Ising model on the trillium lattice, with J₁, J₂, J₃, Y and h

The infinite trillium lattice has sites (2,1,−1), (0,0,0), (−1,2,1), (1,−1,2), repeated with periods (4,0,0), (0,4,0) and (0,0,4), with metric R² = x² + y² + z². Each site has a spin σ = ±1, and H = Σ J σᵢσⱼ + Σ Y σᵢσⱼσₖσₗ − Σ h σᵢ, counting each pair once, with couplings labelled by symmetry class. Y acts on every image of the tetrahedron (2,1,−1), (0,0,0), (4,0,0), (3,2,1) (6 per site).

class | R² | example | pairs per site
1 | 6 | (2,1,−1) to (0,0,0) | 3
2 | 14 | (0,0,0) to (3,2,1) | 6
3 | 16 | (0,0,0) to (4,0,0) | 3

Bound the ground-state energy per site, E₀, for (J₁, J₂, J₃, Y, h) = (5, −1, 5, 1, 2), (3, −1, −1, 1, 15) and (6, −2, 4, −1, 6).

With spatial averages M = ⟨σ⟩, C = ⟨σᵢσⱼ⟩ and U = ⟨σᵢσⱼσₖσₗ⟩, the energy per site is E = 3J₁C₁ + 6J₂C₂ + 3J₃C₃ + 6YU − hM. An inequality that holds in every state of a small cluster can be averaged over all the cluster's symmetry images. That makes it a linear constraint on these moments in any configuration, periodic or not. Below, a, b, c, … are the values on a cluster's sites, in order, and brackets give the classes of their pairs. Each step adds a constraint that the last optimum violates, and minimizes E again. The steps were picked from a wider search, with the final certificate known.

For (5, −1, 5, 1, 2), E = −2M + 15C₁ − 6C₂ + 15C₃ + 6U. Term by term, E ≥ −44 at the moments (M, C₁, C₂, C₃, U) = (1, −1, 1, −1, −1).
On the pair a (0,0,0), b (4,0,0) [in class 3], L₁ = ⟨(1−a)(1−b)⟩ = 1 − 2M + C₃ ≥ 0. It was −2 at the last optimum; now linear programming gives E ≥ −42 at (0, −1, 1, −1, −1).
On the triangle a (2,1,−1), b (0,0,0), c (4,0,0) [ab, ac in class 1; bc in 3], ⟨(a+b+c)²⟩ = 3 + 4C₁ + 2C₃ ≥ 1, as the sum is odd, so L₂ = 1 + 2C₁ + C₃ ≥ 0. It was −2; now E ≥ −27 at (0, 0, 1, −1, −1).
On (0,0,0), (4,0,0), (2,1,3) [ac, bc in 2; ab in 3], (a+b−c)² ≥ 1 gives L₃ = 1 − 2C₂ + C₃ ≥ 0. It was −2; now E ≥ −21 at (0, 0, 0, −1, −1).
On the tetrahedron a (2,1,−1), b (0,0,0), c (4,0,0), d (3,2,1) [ab, ac, ad, cd in 1; bd in 2; bc in 3; abcd in U], ⟨(1−a)(1−b)(1−c)(1−d) + (1+a)(1+b)(1+c)(1+d)⟩ = 2 + 8C₁ + 2C₂ + 2C₃ + 2U, so L₄ = 1 + 4C₁ + C₂ + C₃ + U ≥ 0. It was −1; now E ≥ −69/4 at (0, 1/4, 0, −1, −1).
On the sites of L₄, ⟨(1−a)(1+b)(1+c)(1−d) + (1+a)(1−b)(1−c)(1+d)⟩ = 2 − 4C₁ − 2C₂ + 2C₃ + 2U, so L₅ = 1 − 2C₁ − C₂ + C₃ + U ≥ 0. It was −3/2; now E ≥ −15 at (0, 0, 0, −1, 0).
The certificate is E + 15 = L₁ + (21/4)L₂ + (11/4)L₃ + (11/4)L₄ + (13/4)L₅, in which no term is negative. From above, a search of periodic cells suggests σ = −1 only where x + y + z ≡ 0, 2 mod 8 (8-site cell). Per cell 12 of 24, 24 of 48 and 24 of 24 pairs are antiparallel, which matches the optimum, so E₀ = −15.
Relative to the ordering energy (a uniformly random configuration’s energy minus this one’s), 15, the gap went 193%, 180%, 80%, 40%, 15%, 0, and dropping one constraint reopens it to 13% (L₁), 24% (L₃), 24% (L₄) or 15% (L₅). Dropping just L₂ costs nothing. For general couplings the multipliers are h/2 on L₁, (18J₂ + 18J₃ − 3J₁ − 30Y − 3h)/4 on L₂, (3J₁ − 18J₂ − 6J₃ + 6Y + h)/4 on L₃, (3J₁ − 6J₂ − 6J₃ + 18Y + h)/4 on L₄ and (6J₂ + 6J₃ + 6Y − 3J₁ − h)/4 on L₅. Varying J₂ alone, the proof holds for −13/6 ≤ J₂ ≤ −7/18.

For (3, −1, −1, 1, 15), E = −15M + 9C₁ − 6C₂ − 3C₃ + 6U. With L₁ to L₅, E ≥ −69/2 at (1, −1/2, 1, 1, −1).
On (2,1,−1), (0,0,0) [in class 1], L₆ = ⟨(1−a)(1−b)⟩ = 1 − 2M + C₁ ≥ 0. It was −3/2; now E ≥ −93/4 at (1/4, −1/2, 1, 1, −1).
On (0,0,0), (4,0,0), (3,2,1) [bc in 1; ac in 2; ab in 3], (b+c−a)² ≥ 1 gives L₇ = 1 + C₁ − C₂ − C₃ ≥ 0. It was −3/2; now E ≥ −18 at (2/3, 1/3, 1/3, 1, −1).
On the sites of L₄, ⟨(1−a)(1−b)(1+c)(1+d) + (1+a)(1+b)(1−c)(1−d)⟩ = 2 − 2C₂ − 2C₃ + 2U, so L₈ = 1 − C₂ − C₃ + U ≥ 0. It was −4/3; now E ≥ −99/7 at (3/7, −1/7, 3/7, −1/7, −5/7).
On the tetrahedron a (0,0,0), b (3,2,1), c (1,3,2), d (2,1,3) [bc, bd, cd in 1; ab, ac, ad in 2], ⟨(b+c+d−a−1)²⟩ = 5 − 4M + 6C₁ − 6C₂ ≥ 1, so L₉ = 2 − 2M + 3C₁ − 3C₂ ≥ 0. It was −4/7; now E ≥ −153/11 at (5/11, −1/11, 3/11, −1/11, −9/11).
On a (2,1,−1), b (0,0,0), c (4,0,0), d (3,2,1), e (2,1,3) [ab, ac, ad, cd, de in 1; bd, be, ce in 2; ae, bc in 3], ⟨(a+b+c+d+e−2)²⟩ = 9 − 20M + 10C₁ + 6C₂ + 4C₃ ≥ 1, so L₁₀ = 4 − 10M + 5C₁ + 3C₂ + 2C₃ ≥ 0. It was −4/11; now E ≥ −27/2 at (1/2, 0, 1/3, 0, −2/3).
The certificate is E + 27/2 = (3/8)L₅ + (3/4)L₆ + (45/8)L₈ + (9/8)L₉ + (9/8)L₁₀. Take σ = −1 only where 2x + 2y + z ≡ 0, 1, 11 mod 12 (12-site cell). Per cell 18 of 36, 24 of 72 and 18 of 36 pairs are antiparallel, which matches the optimum, so E₀ = −27/2.
Relative to the ordering energy, 27/2, the gap went 156%, 72%, 33%, 4.8%, 3.0%, 0, and dropping one constraint reopens it to 33% (L₈), 4.8% (L₉) or 3.0% (L₁₀). Dropping just L₅ or L₆ costs nothing. The simpler choice of σ = −1 only where x − y − z ≡ 2 mod 8 (8-site cell) has moments (3/4, 1/2, 1/2, 1/2, 0), so the certificate's nonzero terms are L₉ = 1/2 and L₁₀ = 3/2, and it lies (9/8)·(1/2) + (9/8)·(3/2) = 9/4 above the lower bound.

For (6, −2, 4, −1, 6), E = −6M + 18C₁ − 12C₂ + 12C₃ − 6U. With L₁ to L₁₀, E ≥ −21 at (1/4, −1/4, 1/4, −1/2, 1).
On the sites of L₄, ⟨(1−a)(1−b)(1−c)(1+d) + (1+a)(1+b)(1+c)(1−d)⟩ = 2 − 2C₂ + 2C₃ − 2U, so L₁₁ = 1 − C₂ + C₃ − U ≥ 0. It was −3/4; now E ≥ −33/2 at (1/4, −1/4, 1/4, −1/2, 1/4).
On a (2,1,−1), b (0,0,0), c (4,0,0), d (4,4,0), e (3,2,1), f (1,−1,2), g (1,3,2), k (5,3,2), l (2,1,3), add these lines, whose means follow the arrows:
  −2(a + c + d + g + k + l) − 4e → −16M
  3(ab + ac + ae + ce + de + eg + ek + el + fl + gl) − 6bf → 24C₁
  ad + ck + dg + kl − 2(ag + cl) − 3(af + bl) − 6(bg + cf) → −18C₂
  6(bc + fg) + 2(al + cd + gk) → 18C₃
  2(ak + dl) − 4cg → 0, in a further class 4, with R² = 22
  −(acde + acel + aegl + cdek + degk + egkl) → −6U
Over 2⁹ states the least sum is −22, so L₁₂ = 11 − 8M + 12C₁ − 9C₂ + 9C₃ − 3U ≥ 0. It was −3/2; now E ≥ −180/11 at (2/11, −5/11, 1/11, −1/11, 9/11).
On (−2,1,−1), (0,0,0), (−1,2,1) [all pairs in class 1], (a+b+c)² ≥ 1 gives L₁₃ = 1 + 3C₁ ≥ 0. It was −4/11; now E ≥ −16 at (0, −1/3, 1/3, −1/3, 1/3).
The certificate is E + 16 = 3L₂ + L₉ + (9/2)L₁₁ + (1/2)L₁₂ + L₁₃. Take σ = −1 only where 2x + y + z ≡ 0, 1, 3 mod 8 (8-site cell). Per cell 16 of 24, 16 of 48 and 16 of 24 pairs are antiparallel, which matches the optimum, so E₀ = −16.
Relative to the ordering energy, 16, the gap went 31%, 3.1%, 2.3%, 0, and dropping one constraint reopens it to 16% (L₁₁), 3.1% (L₁₂) or 2.3% (L₁₃). Dropping just L₂ or L₉ costs nothing. As C₃ = −1/3 + L₂ − (2/3)L₁₃, any configuration within ε of E₀ has −1/3 − (2/3)ε ≤ C₃ ≤ −1/3 + (1/3)ε.

The searches whose results were kept took 2 s.